Is there a gap in a qutrit chain with the move 01 ↔ 22?

Each site of an infinite chain has the states |0⟩, |1⟩, |2⟩, and H = Σhᵢ, where hᵢ acts on 2 consecutive sites as P₁, the projector on
P₁: |01⟩ − 2|22⟩
Bound Δ, the infimum of the positive spectrum over all finite defects and domain walls between zero-energy states.

All bounds are rounded outwards (lower ones down, upper ones up). The percentage width comes from the printed bounds, as does the percentage after “at least”, which is rounded down.

The moves conserve the count 2N(1) + N(2). Up to period 3, the repeating patterns on which no term acts are 0, 1, 02, 12, 002, 021 and 112.

Upper bounds. H maps a finite defect in such patterns only to other shapes and positions of it, and any positive level among these is at least Δ. A search of thousands of defects for low levels gave these examples:
- …000 12 000…, …000 222 000… and …000 201 000… form a closed class, which stays in place. On it 5H = [[1,−2,0], [−2,8,−2], [0,−2,1]]. Here there is 1 zero mode, and the next level is 1/5.
- …000 10 111…, …000 220 111…, …000 122 111…, …000 2222 111… and …000 2012 111… form a closed class, which stays in place. On it 5H = [[2,−2,−2,0,0], [−2,5,0,−2,0], [−2,0,5,−2,0], [0,−2,−2,12,−2], [0,0,0,−2,1]]. Here there is 1 zero mode, and the next level is at most 0.1472, a root of 125x³ − 500x² + 465x − 58.
- …000 101010 111… belongs to a closed class of 34 shapes, which stays in place. Here there is 1 zero mode, and the next level is at most 0.08779.
- …000 1010120 111… reaches 55 shapes. Keeping 3, 10, 40, 55 of them, always adding the narrowest neighbour (widths up to 7, 8, 9, 9), and minimizing ⟨H²⟩/⟨H⟩, which ignores zero modes, gives Δ ≤ 1.25, 0.876, 0.269, 0.0826.

On 3 sites, h₁+h₂ splits the strings on which it acts into connected classes:
001 022 (and 3 more with this spectrum): [[1,−2], [−2,4]]/5, eigenvalues 0, 1
012 201 222: [[1,0,−2], [0,1,−2], [−2,−2,8]]/5, eigenvalues 0, 1/5, 9/5

On 4 sites, h₁+h₂+h₃ has these classes:
0001 0022 (and 13 more with this spectrum): [[1,−2], [−2,4]]/5, eigenvalues 0, 1
0012 0201 0222 (and 3 more with this spectrum): [[1,0,−2], [0,1,−2], [−2,−2,8]]/5, eigenvalues 0, 1/5, 9/5
0101 0122 2012 2201 2222: [[2,−2,0,−2,0], [−2,5,0,0,−2], [0,0,1,0,−2], [−2,0,0,5,−2], [0,−2,−2,−2,12]]/5, characteristic polynomial x(x − 1)(125x³ − 500x² + 465x − 58), eigenvalues 0, 0.147, 1, 1.18, 2.67

Lower bounds. Let εₘ be the least nonzero level of m consecutive terms with open ends. Terms more than 1 apart commute, so their products are ≥ 0, and ‖h‖ ≤ 1. Squaring the block and adding its translates, as Knabe did, then gives Δ ≥ (mεₘ − 1)/(m − 1), which no length below makes positive. Gosset and Mozgunov's weights j(m + 1 − j) on the terms give (ε₇ − 1/12) at m = 7. More flexibly, a semidefinite program makes Σᵢⱼhᵢhⱼ/(m − |i − j|) − γΣhᵢ/m + Y⊗1 − 1⊗Y ≥ 0 on the block, where Y acts on the excited states of m − 1 terms, within each class of strings that they connect. Over all translates Y cancels and only distant products are missing, so H² ≥ γH and Δ ≥ γ.
m | largest matrix | εₘ ≥ | in the class of | Gosset–Mozgunov | unknowns in Y | γ | seconds
2 | 3 | 1/5 | 012 | none | 1 | fails (≈ −0.60) | <0.01
3 | 5 | 0.1471 | 0101 | none | 7 | fails (≈ −0.037) | 0.01
4 | 8 | 0.1223 | 01012 | none | 36 | 0.0596 | 0.1
5 | 13 | 0.1056 | 010101 | none | 164 | 0.0596 | 0.5
6 | 21 | 0.0952 | 0101012 | none | 701 | 0.0596 | 2
7 | 34 | 0.0877 | 01010101 | 0.00436 | 2883 | 0.0596 | 11

What mattered at m = 6. Each version of that inequality is limited by a worst block state (uncertified), whose products at distance 0, 1, … add up to about the best γ, in units of its energy. With Y = 0 it has 9, 19, 22, 22, 19, 9% of its energy on successive terms, whereas Y forces equal shares.
version | products by distance | γ
Y = 0 | 1.000, −1.192, 0.136, 0.0002, ≈0, ≈0 | none
no products beyond distance 1 | 1.000, −1.190 | none
full | 1.0000, −1.0656, 0.1252, ≈0, ≈0, ≈0 | 0.0596

So 0.0596 ≤ Δ ≤ 0.0826, a width of 28% of the upper bound. The level ε₇ exceeds Δ by at least 6.1%.